The Lipkin–Meshkov–Glick model with 8 fermions: bounds from sums of squares

Eight fermions occupy two 8-fold levels a distance 10 apart, in the multiplet of largest quasi-spin. They have the pair-scattering term −(S₊² + S₋²)/2 and a one-body mixing −2 S_x. On the 9 states of S = 4, with [S_x, S_y] = iS_z,
H = −S_x² + S_y² − 2 S_x + 10 S_z.
Bound the lowest eigenvalue E.

Bounds are rounded outwards (lower ones down, upper ones up). Gaps and percentages come from the printed numbers, unless stated otherwise.

A coherent state along the unit vector n has ⟨S_x²⟩ = 14 n_x² + 2, so ⟨H⟩ = −14 n_x² + 14 n_y² − 8 n_x + 40 n_z. At n = (0.47, 0, −√0.7791), E ≤ −42.15. At the unrounded minimum the curvatures of ⟨H⟩/S are 5.814 and 18.30, so harmonic fluctuations would lower its −42.160 by (√18.30 − √5.814)²/4, to −43.031 (uncertified). With m the projection on the unrounded best n, the states m = 3 and 2 lie 12.1 and 23.5 above m = 4, and |⟨4|H|2⟩| ≈ 4.72. Mixing m ≥ 2 gives E ≤ −43.079 and m ≥ 0 gives E ≤ −43.181.

Berezin–Lieb. H is an integral over coherent-state projectors, which resolve the identity, of a function found by S_x → 5 n_x and S_x² → 5·5.5 n_x² − 2.5. So E is at least that function's minimum on the sphere. The function is −27.5 n_x² + 27.5 n_y² − 10 n_x + 50 n_z. Adding 34.65 (n² − 1) and completing squares, E ≥ −34.65 − 5²/7.15 − 25²/34.65 ≥ −56.19.

Real squares. Adding 1.4 times the Casimir S_x² + S_y² + S_z² = 20 gives H + 28 = 0.4 S_x² + 2.4 S_y² + 1.4 S_z² − 2 S_x + 10 S_z. Completing each square, E ≥ −28 − 1²/0.4 − 5²/1.4 ≥ −48.36. Equality would need the sharp values S_x = 2.5, S_y = 0 and S_z ≈ −3.57, against ΔS_x ΔS_y ≥ |⟨S_z⟩|/2 ≈ 1.785.

Complex squares are positive too, and bring in the commutators:
A = 0.31 S_x − 0.65 iS_y − 0.445, A†A = 0.0961 S_x² + 0.4225 S_y² − 0.2759 S_x + 0.2015 S_z + 0.198025,
B = 1.31 S_z − 1.11 iS_y + 4.675, B†B = 1.2321 S_y² + 1.7161 S_z² − 1.4541 S_x + 12.2485 S_z + 21.855625.
With 1.31 times the Casimir,
H + 26.2 = 0.31 S_x² + 2.31 S_y² + 1.31 S_z² − 2 S_x + 10 S_z = A†A/0.31 + B†B/1.31 + r S_y² − 0.445²/0.31 − 4.675²/1.31,
where r = 2.31 − 0.65²/0.31 − 1.11²/1.31 ≈ 0.0066 > 0. So E ≥ −26.2 − 0.445²/0.31 − 4.675²/1.31 ≥ −43.53.

Diagonalization gives E ≤ −43.19477, which is about 1.03 below the best coherent state's −42.160. Gaps are shares of that 1.03. The ground state's unrounded moments give ⟨A†A/0.31⟩ ≈ 0.12, ⟨B†B/1.31⟩ ≈ 0.20 and ⟨r S_y²⟩ ≈ 0.0072. The harmonic estimate is too high by 16%. The best sums of squares of polynomials of degree d in the spin give these bounds, beside the (uncertified) moments of their dual solutions. Each row has its own certificate, which isn't printed, so d = 1 can beat the rounded squares above.
d | operators | E ≥ | gap | ⟨S_x²⟩ | ⟨S_y²⟩ | ⟨S_z²⟩ | ⟨S_x⟩ | ⟨S_z⟩ | time
1 | 4 | −43.51690 | 31% | 5.81 | 0.85 | 13.34 | 1.44 | −3.57 | 20 ms
2 | 9 | −43.19479 | 0.0019% | 5.59 | 1.09 | 13.32 | 1.61 | −3.55 | 50 ms
exact | – | −43.19478 | – | 5.59 | 1.09 | 13.32 | 1.61 | −3.55 | –

For other spins, with the linear terms multiplied by S/4, the energy, that scale and each method's gap are below. The row S = 4 uses the figures above, and the others unrounded ones.
S | E ≤ | scale | Berezin–Lieb | real squares | d = 1 | d = 2
2 | −10.92 | 0.476 | 1512% | 528% | 81% | ≤0.01%
4 | −43.19 | 1.03 | 1262% | 501% | 31% | 0.0019%
8 | −171.63 | 2.07 | 1194% | 508% | 12% | ≤0.01%
16 | −684.38 | 4.09 | 1187% | 524% | 5.3% | ≤0.01%